Bounds on the addition energy of a complete bipartite graph of 2 and 5 sites in the extended Hubbard model

The seven sites have one orbital each, and the 10 bonds are 2–3, 1–3, 1–4, 1–5, 1–6, 1–7, 2–4, 2–5, 2–6 and 2–7. The Hamiltonian is H = −t Σ hᵢⱼ + U Σ nᵢ↑nᵢ↓ + V Σ (nᵢ − 1)(nⱼ − 1), where hᵢⱼ = Σσ (c†ᵢσ cⱼσ + h.c.) hops along a bond. Here t = 1, U = 3 and V = 1 on the bonds, so energies are in units of t.

E(N) is the lowest energy of this finite lattice model with N electrons and any spin. We bound Δ = E(6) + E(4) − 2E(5).

Bounds are rounded outwards (lower ones down, upper ones up, after a tiny safety margin that can shift even round values). Differences and percentages come from the printed numbers.

The one-electron levels are ±3.162 and 0 (five times), so five free electrons leave an open shell, with three in the five orbitals at 0. The interaction alone is least for occupations such as 2200000, 2210000 and 2211000, with 4, 5 and 6 electrons.

energy | N = 4 | N = 5 | N = 6 | second difference
free electrons | −6.324 | −6.324 | −6.324 | 0.000
least interaction energy | −4 | −2 | 0 | 0
best determinant found (upper bounds) | −7.991 | −6.466 | −5.217 | −0.276
Lanczos vector (upper bounds) | −8.021 | −6.532 | −5.334 | −0.291

The Lanczos vectors have spins 0, 1/2 and 2. To prove Δ < 0, a lower bound on E(5) must exceed the mean of its neighbours' upper bounds, −6.6775. For each N we minimize ⟨H⟩ over moments for which ⟨A†B⟩ is a positive semidefinite matrix and ⟨A†(Σnᵢ − N)⟩ = 0, averaging over the 240 permutations of the sites that preserve H, and verify the dual solution in interval arithmetic. For N = 5 every multiplet has a member with total Sᶻ = ½, so that is fixed too. Rung 0 draws A and B from 1, cᵢσ, nᵢ, nᵢ↑nᵢ↓, cᵢ↑cᵢ↓ and the spins Sᵢ, and each later rung adds a family, all together with adjoints, spin-rotated images and i ↔ j.

rung | added | most moments | seconds | E(4) ≥ | E(5) ≥ | E(6) ≥ | Δ ≥ | Δ ≤
0 | – | 39 | 0.1 | −9.001 | −7.845 | −7.325 | −3.262 | 2.335
1 | nᵢ↓cᵢ↑ on the 7 sites | 53 | 0.1 | −8.654 | −7.318 | −7.086 | −2.676 | 1.281
2 | c†c and cc on all 21 pairs (the D, Q and G conditions) | 106 | 0.4 | −8.025 | −6.550 | −5.699 | −0.660 | −0.255
3 | Sᶻᵢcⱼ↑ + S⁻ᵢcⱼ↓ on the 10 bonds | 128 | 0.5 | −8.024 | −6.547 | −5.680 | −0.640 | −0.261
4 | nᵢcⱼ↑ on the 10 bonds | 164 | 0.7 | −8.022 | −6.539 | −5.564 | −0.522 | −0.277
5 | c†ⱼ↓cᵢ↑cᵢ↓ on the 10 bonds | 202 | 0.9 | −8.022 | −6.537 | −5.563 | −0.521 | −0.281
6 | Sᶻᵢcₖ↑ + S⁻ᵢcₖ↓ on the 11 pairs i, k two bonds apart | 228 | 1.2 | −8.022 | −6.535 | −5.490 | −0.448 | −0.285

Rung 2 is the first to prove Δ < 0, so no chemical potential makes N = 5 the ground state. Moving one electron between two separate copies that hold 5 each lowers their total energy by 0.285 to 0.448. Rung 5 shows that the determinants' −0.276 is too high. The last brackets on the three energies are 0.001, 0.003 and 0.156 wide, which makes that on Δ 0.163 wide, or 56% of the trial states' |Δ|.

Rung 6 gives these bounds when it is told less about the sector. With only the mean number fixed, it admits an equal mixture of 4 and 6 electrons, so no list of operators could prove Δ < 0.

rung 6 with | E(4) ≥ | E(5) ≥ | E(6) ≥ | Δ ≥ | Δ ≤
no condition on Sᶻ | −8.022 | −6.538 | −5.490 | −0.448 | −0.279
only ⟨Σnᵢ⟩ = N | −8.022 | −7.133 | −6.138 | −1.096 | 0.911

These are some of the last rung's uncertified moments, with the symmetry-averaged trial states' in brackets.

moment | N = 4 | N = 5 | N = 6
⟨n₁⟩ | 1.708 (1.708) | 1.650 (1.650) | 0.858 (0.499)
⟨n₃⟩ | 0.117 (0.117) | 0.340 (0.340) | 0.857 (1.000)
Σ⟨nᵢ↑nᵢ↓⟩ | 1.457 (1.457) | 1.384 (1.386) | 0.626 (0.425)

Around other electron numbers, rung 6 gives:

N | E(N) ≥ | E(N) ≤ | Δ ≥ | trial Δ | Δ ≤
2 | −3.043 | −3.042 | – | – | –
3 | −6.234 | −6.233 | 1.401 | 1.403 | 1.405
4 | −8.022 | −8.021 | 3.273 | 3.277 | 3.279
5 | −6.535 | −6.532 | −0.448 | −0.291 | −0.285
6 | −5.490 | −5.334 | −0.634 | −0.617 | −0.305
7 | −4.767 | −4.753 | 1.526 | 1.838 | 1.866
8 | −2.490 | −2.334 | −0.634 | −0.617 | −0.305
9 | −0.535 | −0.532 | – | – | –